A donor in a prolate valley and a parabolic well

The masses along x, y and z are 1, 1 and 2. In effective atomic units H = ½p_x² + ½p_y² + 0.25p_z² + 0.25z² − 1/r. Enclose E, the second level with L_z = m = 0 and even parity under z → −z, in the 3D continuum.

Bounds are rounded outwards (lower ones down, upper ones up). Gaps and percentages come from the printed numbers.

Without the attraction the spectrum starts at E₀ = 0.25, the zero-point energy of the well.

Lowering every inverse mass to 0.5 and dropping the harmonic term leaves a Coulomb level with n = 2, so E ≥ −1/(2·0.5·2²) ≥ −0.2500.

To prove E ≥ ε, show that H − ε has at most one negative eigenvalue. For a share t of the kinetic energy, write H − ε = [t(p² + λ²)/2 − 1/r] + W. The bracket is diagonal in the Sturmians, which are Coulomb functions with the common exponent λ and ⟨1/r⟩ = 1. Its entries are tλn − 1, with n = radial nodes + ℓ + 1, so only the first few are negative. W is a sum of squares ‖Xψ‖². Projecting each Xψ on a few Sturmians can only lower it, and leaves a finite matrix (Bazley–Fox).

Take t = 0.5, λ = 0.76 and ε = −0.1445, so that W = 0.25(p_x² + p_y²) + 0.25z² + 0.0001. Drop the last term, which is positive. Let c₁ to c₈ be ψ's coefficients on (nℓ) = 1s, 2s, 3s, 3d, 4s, 4d, 5s, 5d. The bracket is nonnegative on all others, and on these it gives
  −0.62c₁² − 0.24c₂² + 0.14c₃² + 0.14c₄² + 0.52c₅² + 0.52c₆² + 0.9c₇² + 0.9c₈².
Projected on n ≤ 3, the term in p_x² + p_y² adds
  0.1140(c₁ + (√2/3)c₂ − (√3/3)c₃ + (√6/3)c₄ − (1/3)c₅ + (1/3)c₆)²
  + 0.1267(c₂ − (√2/2)c₅ + (√2/2)c₆)².
The term in z² adds
  0.5695(c₁ − (3√2/2)c₂ + √3 c₃ + √6 c₄ − (1/2)c₅ − c₆)²
  + 1.424(c₂ − √6 c₃ − (4√3/5)c₄ + (3√2/2)c₅ + (9√2/5)c₆ − (√10/5)c₇ − (2√7/5)c₈)².
The sum has the diagonal 0.0635, 3.90, 10.4, 6.37, 7.15, 10.4, 1.47, 2.49. Eliminating c₈ down to c₁ gives the pivots 2.49, 1.11, 3.88, 1.05, 2.33, 0.407, 0.019, −0.568. With only one negative pivot, E ≥ −0.1445.

Now every square is projected on n ≤ N + 1 and ℓ ≤ max ℓ + 1. The upper bound is Rayleigh–Ritz's on n ≤ N, with its own λ, and both are checked in interval arithmetic.
N | max ℓ | functions | λ | t | lower | upper | gap/binding | seconds, given λ
2 | 1 | 2 | 1.1 | 0.32 | −0.14 | 0.76 | 5.6 | 0.05
3 | 2 | 4 | 1 | 0.31 | −0.07 | 0.38 | 2.8 | 0.04
5 | 4 | 9 | 1.2 | 0.2 | 0.005 | 0.20 | 1.2 | 0.04
7 | 6 | 16 | 1.2 | 0.16 | 0.051 | 0.134 | 0.52 | 0.07
10 | 9 | 30 | 1.5 | 0.104 | 0.0803 | 0.111 | 0.19 | 0.04
14 | 13 | 56 | 2 | 0.064 | 0.0882 | 0.0955 | 0.046 | 0.07
20 | 17 | 108 | 2.5 | 0.044 | 0.08984 | 0.0916 | 0.011 | 0.06
28 | 21 | 198 | 3 | 0.031 | 0.090136 | 0.09058 | 0.0028 | 0.1
40 | 27 | 378 | 4 | 0.018 | 0.090209 | 0.090275 | 4.1e-4 | 0.3
55 | 35 | 684 | 5 | 0.012 | 0.0902231 | 0.0902311 | 5.0e-5 | 1
The binding energy obeys 0.1597689 ≤ E₀ − E ≤ 0.1597769, and relative gaps use its lower end. The earlier lower bounds fall short of the best upper one by 213% (heaviest mass) and 147% (the worked projection).

At N = 28 and ε = 0.090136, W = 0.4845(p_x² + p_y²) + 0.2345|p_z − iz|² + 0.0155z² + 0.004864. Without the term in p_x² + p_y², the bound is −1.7; without |p_z − iz|², the bound is −0.23; without z², the bound is 0.0824.

Keeping only the lowest angular momenta, at N = 28 and the same λ, with t searched afresh:
max ℓ | its weight in ψ at N = 55 (uncertified) | lower | upper
0 | 0.4241 | −0.09 | 0.61
2 | 0.3144 | 0.009 | 0.30
4 | 0.1511 | 0.064 | 0.181
6 | 0.0645 | 0.0852 | 0.133
8 | 0.0267 | 0.0878 | 0.111

The best Ritz function's moments (uncertified) are ⟨1/r⟩ ≈ 0.307, ⟨x² + y²⟩ ≈ 26.6, ⟨z²⟩ ≈ 0.488, ⟨p_x² + p_y²⟩ ≈ 0.272 and ⟨p_z²⟩ ≈ 0.557.

Other levels, bounded the same way:
sector | level | lower | upper | level − E ≥ | ≤
m = 1, even in z | 1 | 0.05460 | 0.05461 | −0.03564 | −0.03561
m = 2, even in z | 1 | 0.17168 | 0.17267 | 0.08144 | 0.08245
m = 0, even in z | 1 | −0.53703 | −0.53701 | −0.62727 | −0.62723

Varying the coefficient of z²:
coefficient of z² | E₀ | binding at least | at most
0.04 | 0.1 | 0.15846 | 0.15849
0.16 | 0.2 | 0.15858 | 0.15862
0.25 | 0.25 | 0.15976 | 0.15978
0.64 | 0.4 | 0.16289 | 0.16340